Proving Temple's hypothesis for ¹A₁g, ³Eu and ¹Eu in HeH₄⁴⁺ (centred square, R = 1 bohr)

Two electrons move in the continuum around fixed nuclei: H(1), H(2), H(3) and H(4) go round a square, at a distance R from He at its centre, where R = 1. In atomic units Ĥ = h₁ + h₂ + 1/r₁₂, with h = −∇²/2 − 2/r_He − 1/r_H(1) − 1/r_H(2) − 1/r_H(3) − 1/r_H(4). Energies omit the nuclear repulsion, 4·2/1 + 4·1/1.4142 + 2·1/2 ≈ 11.828. The point group is D4h, with He at (0, 0, 0) and H(1) at (1.00, 0, 0) and the others placed by symmetry. In each of the sectors ¹A₁g (totally symmetric), ³Eu (transforming like x) and ¹Eu, the levels are E₀ ≤ E₁ ≤ …, with each multiplet counted once. How much repulsion must a bound on E₁ keep for Temple's inequality to bound E₀?

Bounds are rounded outwards (lower ones and ρ down, upper ones up). Gaps and widths come from the printed numbers, and the gaps are rounded up.

For a normalized ψ of K symmetrized correlated Gaussians, λ = ⟨Ĥ⟩ is an upper bound and r = (Ĥ − λ)ψ is the residual. If λ < ρ ≤ E₁, then (Ĥ − E₀)(Ĥ − ρ) ≥ 0, which gives Temple's E₀ ≥ λ − ‖r‖²/(ρ − λ). Even with half its kinetic energy, h is certified to stay above −8.3. So with T the electrons' kinetic energy and any s > 0, Ĥ + c ≥ (T + s)/2 for c = 16.6 + s/2. Dividing the product by Ĥ + c discounts the residual's short wavelengths, and gives the weighted bound E₀ ≥ λ − μ(ρ + c)/(ρ − λ) for a certified μ ≥ 2⟨r|(T + s)⁻¹|r⟩. Both norms are rounded up far enough to cover the rounding of λ.

The states of h below −0.83 are counted by the eigenvalues above 1 of its Birman–Schwinger kernel. Expanding that in 1925 Sturmians, with a bound on the rest, shows that eigenvalue number 31 is at most 0.954, so there are only 30: 6×a₁g + 5×eu + 4×a₂u + 2×b₁g + 2×b₂g + 2×eg + b₂u + b₁u. Gaussian orbitals |i⟩ approximate those, and b₁g + 2×eu + b₂g + 3×a₁g + eg + 2×a₂u more, marked °, allow for correlation. Bounds on their residuals prove h ≥ Σ eᵢ|i⟩⟨i| − 0.83(1 − P), where P projects on all 43. These are the main ones used below, with their radius about the centre of charge, their mean inverse distance from each kind of centre (which shows where they sit) and their e:

orbital | √⟨r²⟩ | ⟨1/r_He⟩ | ⟨1/r_H(1)⟩ | e
1a₁g | 0.743 | 2.17 | 1.00 | −5.900
1eu | 1.27 | 0.98 | 0.93 | −3.573
2a₁g | 1.70 | 1.10 | 0.70 | −2.728
3a₁g | 2.1 | 0.58 | 0.54 | −1.821
2eu | 2.7 | 0.51 | 0.47 | −1.679
4a₁g | 3.3 | 0.53 | 0.40 | −1.429
2b₁g | 3.6 | 0.37 | 0.39 | −1.201
3eu | 3.0 | 0.41 | 0.42 | −1.187
5eu | 4.7 | 0.31 | 0.29 | −0.982
6a₁g | 5.4 | 0.32 | 0.25 | −0.873
8a₁g° | 3.1 | 1.07 | 0.59 | −0.264
7eu° | 2.3 | 1.23 | 0.77 | −0.185
9a₁g° | 1.3 | 2.60 | 0.93 | 2.264

Without repulsion a configuration has its bare energy, the sum of its e. A state with an electron outside P is only known to lie above −5.900 − 0.83 = −6.730, a ceiling on every bound from these orbitals. Bazley's projection restores part of the repulsion: by Cauchy–Schwarz, 1/r₁₂ is at least the operator that is (Q r₁₂ Q)⁻¹ on a set Q of configurations and 0 elsewhere, so that replacement lowers every level. A bound is set either by an eigenvalue of the matrix inside Q or by something left outside. Q starts from the lowest two configurations. Each later step adds the lowest one outside if that holds the bound down, and otherwise the one that gains most at that step. The first few give a certificate: with their bare energies D on a diagonal and a rounded matrix M ≥ Q r₁₂ Q, completing squares in D + M⁻¹ − x leaves as many negative ones as there are eigenvalues below x. That is done with the exact M⁻¹ and shown rounded, without terms under 0.0005, and rounding M and x can leave it a little below the table's row for the same configurations. The conclusions use each table's last row, and not these short certificates. Each table also shows how far below λ the two bounds on E₀ fall with that ρ, rounded up.

¹A₁g has 9·10/2 (a₁g⊗a₁g) + 7·8/2 (eu⊗eu) + 6·7/2 (a₂u⊗a₂u) + 3·4/2 (b₁g⊗b₁g) + 3·4/2 (b₂g⊗b₂g) + 3·4/2 (eg⊗eg) + 1·2/2 (b₂u⊗b₂u) + 1·2/2 (b₁u⊗b₁u) = 114 configurations. With K = 128 (110 s), λ = −10.5106164, ‖r‖² = 0.0884, s = 5, c = 19.1 and μ = 2.45×10⁻⁶.

added to Q | its bare energy | ρ set by | ρ | ρ − λ | Temple gap | weighted gap
nothing |  | 1a₁g 2a₁g | −8.628 | 1.8826164 | 0.0470 | 0.0000137
(1a₁g)² | −5.900 − 5.900 = −11.800 | 1a₁g 2a₁g | −8.628 | 1.8826164 | 0.0470 | 0.0000137
1a₁g 2a₁g | −5.900 − 2.728 = −8.628 | Q's matrix | −7.973 | 2.5376164 | 0.0349 | 0.0000108
1a₁g 4a₁g | −5.900 − 1.429 = −7.329 | Q's matrix | −7.948 | 2.5626164 | 0.0345 | 0.0000107
1a₁g 8a₁g° | −5.900 − 0.264 = −6.164 | Q's matrix | −7.937 | 2.5736164 | 0.0344 | 0.0000107
1a₁g 6a₁g | −5.900 − 0.873 = −6.773 | Q's matrix | −7.922 | 2.5886164 | 0.0342 | 0.0000106
1a₁g 9a₁g° | −5.900 + 2.264 = −3.636 | Q's matrix | −7.905 | 2.6056164 | 0.0340 | 0.0000106
all 114 |  | Q's matrix | −7.841 | 2.6696164 | 0.0332 | 0.0000104

Dropping the repulsion already gives ρ > λ. For the first three, with x = −7.949:

rows of M | rows of M⁻¹, to four decimals | diagonal of D + M⁻¹ − x
0.952  −0.314  −0.096 | 1.1345  0.2334  0.0701 | −2.7165
−0.314  1.670  −0.479 | 0.2334  0.6741  0.1096 | −0.0049
−0.096  −0.479  3.150 | 0.0701  0.1096  0.3363 | 0.9563

The quadratic form is about −2.717(v₁ − 0.086v₂ − 0.026v₃)² + 0.958(v₃ + 0.121v₂)² + 0.0012v₂². Outside Q nothing is below 1a₁g 3a₁g at −7.721, so E₁ ≥ −7.949, against the table's −7.948.

³Eu has 9·7 (a₁g⊗eu) + 7·3 (eu⊗b₁g) + 7·3 (eu⊗b₂g) + 6·3 (a₂u⊗eg) + 3·1 (eg⊗b₂u) + 3·1 (eg⊗b₁u) = 129 configurations. With K = 128 (51 s), λ = −8.725094, ‖r‖² = 0.122, s = 5, c = 19.1 and μ = 1.84×10⁻⁵.

added to Q | its bare energy | ρ set by | ρ | ρ − λ | Temple gap | weighted gap
nothing |  | 1a₁g 2eu | −7.579 | 1.146094 | 0.107 | 0.000185
1a₁g 1eu | −5.900 − 3.573 = −9.473 | 1a₁g 2eu | −7.579 | 1.146094 | 0.107 | 0.000185
1a₁g 2eu | −5.900 − 1.679 = −7.579 | Q's matrix | −7.192 | 1.533094 | 0.0796 | 0.000143
1a₁g 5eu | −5.900 − 0.982 = −6.882 | Q's matrix | −7.182 | 1.543094 | 0.0791 | 0.000143
1a₁g 7eu° | −5.900 − 0.185 = −6.085 | Q's matrix | −7.167 | 1.558094 | 0.0784 | 0.000141
1eu 4a₁g | −3.573 − 1.429 = −5.002 | Q's matrix | −7.166 | 1.559094 | 0.0783 | 0.000141
1eu 2b₁g | −3.573 − 1.201 = −4.774 | Q's matrix | −7.165 | 1.560094 | 0.0783 | 0.000141
all 129 |  | Q's matrix | −7.156 | 1.569094 | 0.0778 | 0.000141

Dropping the repulsion already gives ρ > λ. For the first three, with x = −7.182:

rows of M | rows of M⁻¹, to four decimals | diagonal of D + M⁻¹ − x
1.500  −0.282  −0.110 | 0.6839  0.0802  0.0291 | −1.6071
−0.282  2.657  −0.696 | 0.0802  0.4017  0.0641 | 0.0047
−0.110  −0.696  4.501 | 0.0291  0.0641  0.2328 | 0.5328

The quadratic form is about −1.607(v₁ − 0.050v₂ − 0.018v₃)² + 0.533(v₃ + 0.123v₂)² + 0.0006v₂². Outside Q nothing is below 1a₁g 3eu at −7.087, so E₁ ≥ −7.182.

¹Eu has 9·7 (a₁g⊗eu) + 7·3 (eu⊗b₁g) + 7·3 (eu⊗b₂g) + 6·3 (a₂u⊗eg) + 3·1 (eg⊗b₂u) + 3·1 (eg⊗b₁u) = 129 configurations. With K = 128 (60 s), λ = −8.496840, ‖r‖² = 0.163, s = 5, c = 19.1 and μ = 2.46×10⁻⁵.

added to Q | its bare energy | ρ set by | ρ | ρ − λ | Temple gap | weighted gap
nothing |  | 1a₁g 2eu | −7.579 | 0.917840 | 0.178 | 0.000309
1a₁g 1eu | −5.900 − 3.573 = −9.473 | 1a₁g 2eu | −7.579 | 0.917840 | 0.178 | 0.000309
1a₁g 2eu | −5.900 − 1.679 = −7.579 | Q's matrix | −7.175 | 1.321840 | 0.124 | 0.000222
1a₁g 7eu° | −5.900 − 0.185 = −6.085 | Q's matrix | −7.160 | 1.336840 | 0.122 | 0.000220
1a₁g 5eu | −5.900 − 0.982 = −6.882 | Q's matrix | −7.140 | 1.356840 | 0.121 | 0.000217
1eu 2a₁g | −3.573 − 2.728 = −6.301 | Q's matrix | −7.138 | 1.358840 | 0.120 | 0.000217
1eu 2b₁g | −3.573 − 1.201 = −4.774 | Q's matrix | −7.137 | 1.359840 | 0.120 | 0.000217
all 129 |  | Q's matrix | −7.123 | 1.373840 | 0.119 | 0.000215

Dropping the repulsion already gives ρ > λ. For the first three, with x = −7.161:

rows of M | rows of M⁻¹, to four decimals | diagonal of D + M⁻¹ − x
1.217  −0.353  −0.205 | 0.8834  0.1378  0.1291 | −1.4286
−0.353  2.634  −0.396 | 0.1378  0.4139  0.1052 | −0.0041
−0.205  −0.396  1.826 | 0.1291  0.1052  0.5850 | 1.6610

The quadratic form is about 1.661(v₃ + 0.078v₁ + 0.063v₂)² − 1.439(v₁ − 0.090v₂)² + 0.0009v₂². Outside Q nothing is below 1a₁g 3eu at −7.087, so E₁ ≥ −7.161, against the table's −7.160.

Below, E₀ is enclosed by λ and the smallest gap. Separate Ritz calculations bound E₁ from above. The width of E₀'s enclosure is given relative to the ionization energy (the ion's ground energy, from a separate trial function, less this level's upper bound: −5.898 + 10.510 = 4.612 for ¹A₁g, −5.898 + 8.725 = 2.827 for ³Eu, −5.898 + 8.496 = 2.598 for ¹Eu).

sector | leading configurations of E₀ → E₁ (uncertified) | E₀ | width | E₁ | E₁ − E₀
¹A₁g | (1a₁g)² (97%) → 1a₁g 2a₁g (90%) | [−10.5106268, −10.5106164] | 0.00023% | [−7.841, −7.794] | [2.669, 2.717]
³Eu | 1a₁g 1eu (99%) → 1a₁g 2eu (95%) | [−8.725235, −8.725094] | 0.0050% | [−7.156, −7.144] | [1.569, 1.582]
¹Eu | 1a₁g 1eu (96%) → 1a₁g 2eu (91%) | [−8.497055, −8.496840] | 0.0083% | [−7.123, −7.100] | [1.373, 1.398]

The second Ritz value of ψ's Gaussians, −7.779 in ¹A₁g, −7.112 in ³Eu and −7.082 in ¹Eu, is above E₁ and would be a false ρ. The lowest triplet is ³Eu, as the same methods give ³A₂u ≥ −8.119, ³A₁g ≥ −8.000, ³B₁g ≥ −7.587 and at least −7.313 in every other sector.